Ground-state bootstrap of a loop of three Josephson junctions

Superconducting islands 1 and 2 and the ground, 0, are joined by the junctions 1–0, 1–2 (flux phase π) and 2–0 (area 0.5). A junction of the default area, 1, has capacitance C and Josephson energy 4, in units of e²/2C. A further capacitance C joins each of 1–0 and 2–0. H = 4nᵀc⁻¹n + V, where c is the capacitance matrix in units of C, nⱼ = −i ∂/∂φⱼ counts Cooper pairs, with no cut-off, and
  V = −4 cos φ₁ − 2 cos φ₂ + 4 cos(φ₁ − φ₂).
Bound the ground energy E₀ on both sides.

Bounds, including derived ones, are rounded outwards (lower ones down, upper ones up). Gaps and growth factors come from the printed numbers.

Here c = [3, −1; −1, 2.5], so the charging energy is (20n₁² + 16n₁n₂ + 24n₂²)/13. The ground state is invariant under (φ₁, φ₂) → (−φ₁, −φ₂). For an angle θ, write i[H, θ] = 2κm with [θ, m] = i, and V′ = i[m, V]. The stationarity of m sin tθ is the recursion 2κt⟨m cos tθ m⟩ = ⟨V′ sin tθ⟩ − ½κt³⟨cos tθ⟩. For instance, at t = 1:
  θ = φ₁: κ = 20/13, m = n₁ + 0.4n₂, V′ = 4 sin φ₁ + 0.8 sin φ₂ − 2.4 sin(φ₁ − φ₂)
    ⟨m cos θ m⟩ = 0.65 − 0.25⟨cos φ₁⟩ − 0.39⟨cos φ₂⟩ − 0.65⟨cos 2φ₁⟩ − 0.13⟨cos(φ₁ + φ₂)⟩ + 0.13⟨cos(φ₁ − φ₂)⟩ + 0.39⟨cos(2φ₁ − φ₂)⟩
  θ = φ₁ − φ₂: κ = 28/13, m = (3n₁ − 4n₂)/7, V′ = (12 sin φ₁ − 8 sin φ₂ − 28 sin(φ₁ − φ₂))/7
    ⟨m cos θ m⟩ = (−91 + 26⟨cos φ₁⟩ + 39⟨cos φ₂⟩ − 49⟨cos(φ₁ − φ₂)⟩ − 39⟨cos(2φ₁ − φ₂)⟩ − 26⟨cos(φ₁ − 2φ₂)⟩ + 91⟨cos(2φ₁ − 2φ₂)⟩)/196
  θ = φ₂: κ = 24/13, m = (n₁ + 3n₂)/3, V′ = (4 sin φ₁ + 6 sin φ₂ + 8 sin(φ₁ − φ₂))/3
    ⟨m cos θ m⟩ = (39 − 52⟨cos φ₁⟩ − 36⟨cos φ₂⟩ − 26⟨cos(φ₁ + φ₂)⟩ + 26⟨cos(φ₁ − φ₂)⟩ − 39⟨cos 2φ₂⟩ + 52⟨cos(φ₁ − 2φ₂)⟩)/144

For a real periodic F, H is the local energy ε = (H exp F)/exp F plus a positive form in the operators ∂ⱼ − ∂ⱼF. Take
  F = 0.9 cos φ₁ + 0.2 cos φ₂ − 0.7 cos(φ₁ − φ₂)
  ∂₁F = −0.9 sin φ₁ + 0.7 sin(φ₁ − φ₂)
  ∂₂F = −0.2 sin φ₂ − 0.7 sin(φ₁ − φ₂)
  ε = (−772 − 1588 cos φ₁ − 682 cos φ₂ + 405 cos 2φ₁ + 72 cos(φ₁ + φ₂) + 1548 cos(φ₁ − φ₂) + 24 cos 2φ₂ − 378 cos(2φ₁ − φ₂) − 112 cos(φ₁ − 2φ₂) + 343 cos(2φ₁ − 2φ₂))/650
A sum of squares proves ε ≥ −3.9, so E₀ ≥ −3.9. With more harmonics,
  F = 1.12 cos φ₁ + 0.23 cos φ₂ − 0.05 cos 2φ₁ − 0.95 cos(φ₁ − φ₂) + 0.04 cos(2φ₁ − φ₂) − 0.04 cos(2φ₁ − 2φ₂)
  ε = (−130305 − 111720 cos φ₁ − 37280 cos φ₂ + 42352 cos 2φ₁ + 4604 cos(φ₁ + φ₂) + 98888 cos(φ₁ − φ₂) + 2694 cos 2φ₂ − 11200 cos 3φ₁ − 920 cos(2φ₁ + φ₂) − 47048 cos(2φ₁ − φ₂) − 12104 cos(φ₁ − 2φ₂) + 500 cos 4φ₁ + 12868 cos(3φ₁ − φ₂) + 41143 cos(2φ₁ − 2φ₂) − 640 cos(4φ₁ − φ₂) − 12976 cos(3φ₁ − 2φ₂) − 1472 cos(2φ₁ − 3φ₂) + 768 cos(4φ₁ − 2φ₂) + 10640 cos(3φ₁ − 3φ₂) − 640 cos(4φ₁ − 3φ₂) + 448 cos(4φ₁ − 4φ₂))/65000
Now ε ≥ −3.56, so E₀ ≥ −3.56.

At level L, an operator O combines products of up to L of V's exponentials, and of up to L − 1 with one nⱼ. Every state has ⟨O†O⟩ ≥ 0, and the ground state is stationary and has ⟨O†[H, O]⟩ ≥ 0 too. The least and greatest ⟨H⟩ that they allow bound E₀, by exactly checked semidefinite duals. The gap is from the lower bound to the best trial energy, relative to the zero-point energy, E₀ − min V ≈ 2.60.

L | operators | lower, from ⟨O†O⟩ alone | lower | upper | gap | seconds
1 | 9 | −3.82 | −3.69 | none | 0.11 | 0.08
2 | 33 | −3.439 | −3.4053 | −2.67 | 0.0018 | 0.4
3 | 75 | −3.4066 | −3.400773 | −3.25 | 1.1×10⁻⁵ | 3

Trial states give E₀ ≤ −2.69 (a product state) and E₀ ≤ −3.400745 (all |nⱼ| ≤ 15). The bootstrap's upper bound can't pass about −3.341, the ground energy with n shifted by (0, 0.5), whose commutators are the same. With constraints left out at level 2:

restriction | lower | distance from the best trial energy grows by
only multiples of one term's angle | −3.4103 | ×2.1
⟨O†[H, O]⟩ ≥ 0 only at level 1, stationarity kept | −3.435 | ×7.5
no new operator uses φ₁ | −3.449 | ×11
no new operator uses φ₁ − φ₂ | −3.457 | ×12
no new operator uses φ₂ | −3.416 | ×3.3

The constraints bound other means too. The last two columns are uncertified.

mean of | certified at level 2, with ⟨H⟩ ≤ the trial energy | an optimum of ⟨O†O⟩ ≥ 0 at level 1 | product state
cos φ₁ | [0.700, 0.722] | 0.69 | 0.82
cos(φ₁ − φ₂) | [−0.658, −0.620] | −0.64 | −0.42
cos φ₂ | [−0.432, −0.388] | −0.30 | −0.52
n₁² | [0.656, 0.696] | 0.53 | 0.63
n₁n₂ | [−0.306, −0.269] | −0.23 | 0 within 10⁻⁴
n₂² | [0.251, 0.294] | 0.20 | 0.15

The mean of −2 cos φ₂ is provably positive, so that term is frustrated. O = −sin φ₁ + 0.9 sin φ₂ − 0.6 sin(φ₁ − φ₂) has zero mean, ⟨O[H, O]⟩ ≤ 2.652 and ⟨O²⟩ ≥ 1.759, so E₁ − E₀ ≤ 1.508 (diagonalization gives 1.287). With a flux phase of 0 on junction 1–2 instead, level 2 and a trial state put E₀ in [−5.9928, −5.9874], lower by at least 2.58. With a flux phase of π/2 on junction 1–2 instead, level 2 and a trial state put E₀ in [−5.0882, −5.0832], lower by at least 1.68.